A Landau-level droplet of seven bosons at L = 26 with V₀, V₂ and V₄ repulsion: bounds from smaller clusters

Seven bosons in the plane are restricted to one Landau level, with orbitals of angular momentum 0, 1, 2, … and total angular momentum L = 26, which leaves 1,009 states. A pair of relative angular momentum m (even) has the energy V_m = 1 at m = 0, 0.5 at m = 2, 0.25 at m = 4 and 0 beyond. Bound the least interaction energy E.

Bounds are rounded outwards (lower ones down, upper ones up), the certificate's constant down, and the first term of each S(x) up. Gaps come from the printed numbers.

The energy is Σ V_m n_m, where n_m ≥ 0 is the mean number of pairs with that m, so conditions on the n_m bound it from below. The m of the 21 pairs sum to 7/2 times the part of L that isn't in the centre of mass, so Σ m n_m ≤ 7·26/2 = 91, a mean m ≤ 13/3. The optimum, on the convex hull of V_m, is n₂ = 8.75 and n₆ = 12.25, with V₂ = 0.5 and V₆ = 0, so E ≥ 8.75·0.5 + 12.25·0 → 4.37.

The guiding-centre structure factor at wave number √x is a mean square. Averaged over directions, that says S(x) = 3.5 exp(x/2) + Σ n_m L_m(x) ≥ 0, with Laguerre's L_m. With the first term rounded up, that optimum has S(0.7) ≈ 4.97 + 8.75·(−0.155) + 12.25·(−0.527) ≈ −2.8. Imposing it at 19 points up to x = 5 gives 5.10, at n₀ ≈ 2.93, n₂ ≈ 4.36 and n₆ ≈ 13.71 (rounded afterwards). The rounded certificate is V_m ≥ 0.7418 − 0.101 m + 0.258 L_m(0.7) for m = 0, 2, …, 26, so E ≥ 21·0.7418 − 0.101·91 − 0.258·4.97 ≥ 5.10.

Clusters give another bound. Let e_k(M) be the least energy of k particles with angular momentum M. Any k of the seven have the same energy per pair as the whole, and a mean internal M ≤ 26(k − 1)/6, so the lower convex hull of e_k over all M ≤ 26 bounds that energy. Only M near the mean are listed, but the hull also takes in the others, bounded by diagonalization or by the hull for k − 1.
k = 3, mean M ≤ 26/3: for M = 4 to 13, e₃ ≥ 1.7812, 1.5468, 1.125, 1.1249, 0.8437, 0.5856, 0.5856, 0.5833, 0.2267, 0.2267. The hull rests on M = 6 and 9, so E ≥ (21/3)·[(1/9)·1.125 + (8/9)·0.5856] ≥ 4.51.
k = 4, mean M ≤ 13: for M = 8 to 18, e₄ ≥ 2.683, 2.4776, 2.3307, 2.0061, 1.669, 1.669, 1.4866, 1.2941, 1.0911, 1.0911, 0.9792. The hull rests on M = 12 and 16, so E ≥ (21/6)·[(3/4)·1.669 + (1/4)·1.0911] ≥ 5.33.
k = 5, mean M ≤ 52/3: for M = 13 to 22, e₅ ≥ 3.9906, 3.6121, 3.2369, 3.2259, 3.0476, 2.6609, 2.6041, 2.301, 2.2453, 2.1522. The hull rests on M = 15 and 18, so E ≥ (21/10)·[(2/9)·3.2369 + (7/9)·2.6609] ≥ 5.85.
k = 6, mean M ≤ 65/3: for M = 17 to 26, e₆ ≥ 5.7239, 5.2382, 5.2382, 4.8687, 4.6007, 4.3414, 4.2902, 3.9023, 3.9023, 3.6038. The hull rests on M = 18 and 22, so E ≥ (21/15)·[(1/12)·5.2382 + (11/12)·4.3414] ≥ 6.18.

From above, the best single configuration, in the orbitals 3⁶ 8¹ (exponents are occupations), has n₀, n₂, …, n₁₄ ≈ 5.65, 3.67, 4.23, 5.10, 0.15, 2.20, 0, 0 and, from all its unrounded n_m, E ≤ 8.55. Diagonalization gives 3.34, 4.40, 3.41, 6.73, 1.94, 0.81, 0.30, 0.06 and E ≤ 6.40.
bound | largest matrix | E ≥ | gap/6.40 | time
pairs | 1 | 4.37 | 32% | –
pairs and S(x) | 1 | 5.10 | 20% | 5 ms
k = 3 | 21 | 4.51 | 30% | 10 ms
k = 4 | 150 | 5.33 | 17% | 30 ms
k = 5 | 427 | 5.85 | 8.6% | 0.1 s
k = 6 | 709 | 6.18 | 3.4% | 0.3 s

For L = 23 to 28, the best of these methods, rerun at each L, put E in [6.96, 7.42], [6.70, 6.89], [6.44, 6.73], [6.18, 6.40], [5.92, 6.27], [5.66, 5.92]. So it falls strictly on reaching L = 24 and 26, where the lowest state can't be a centre-of-mass excitation.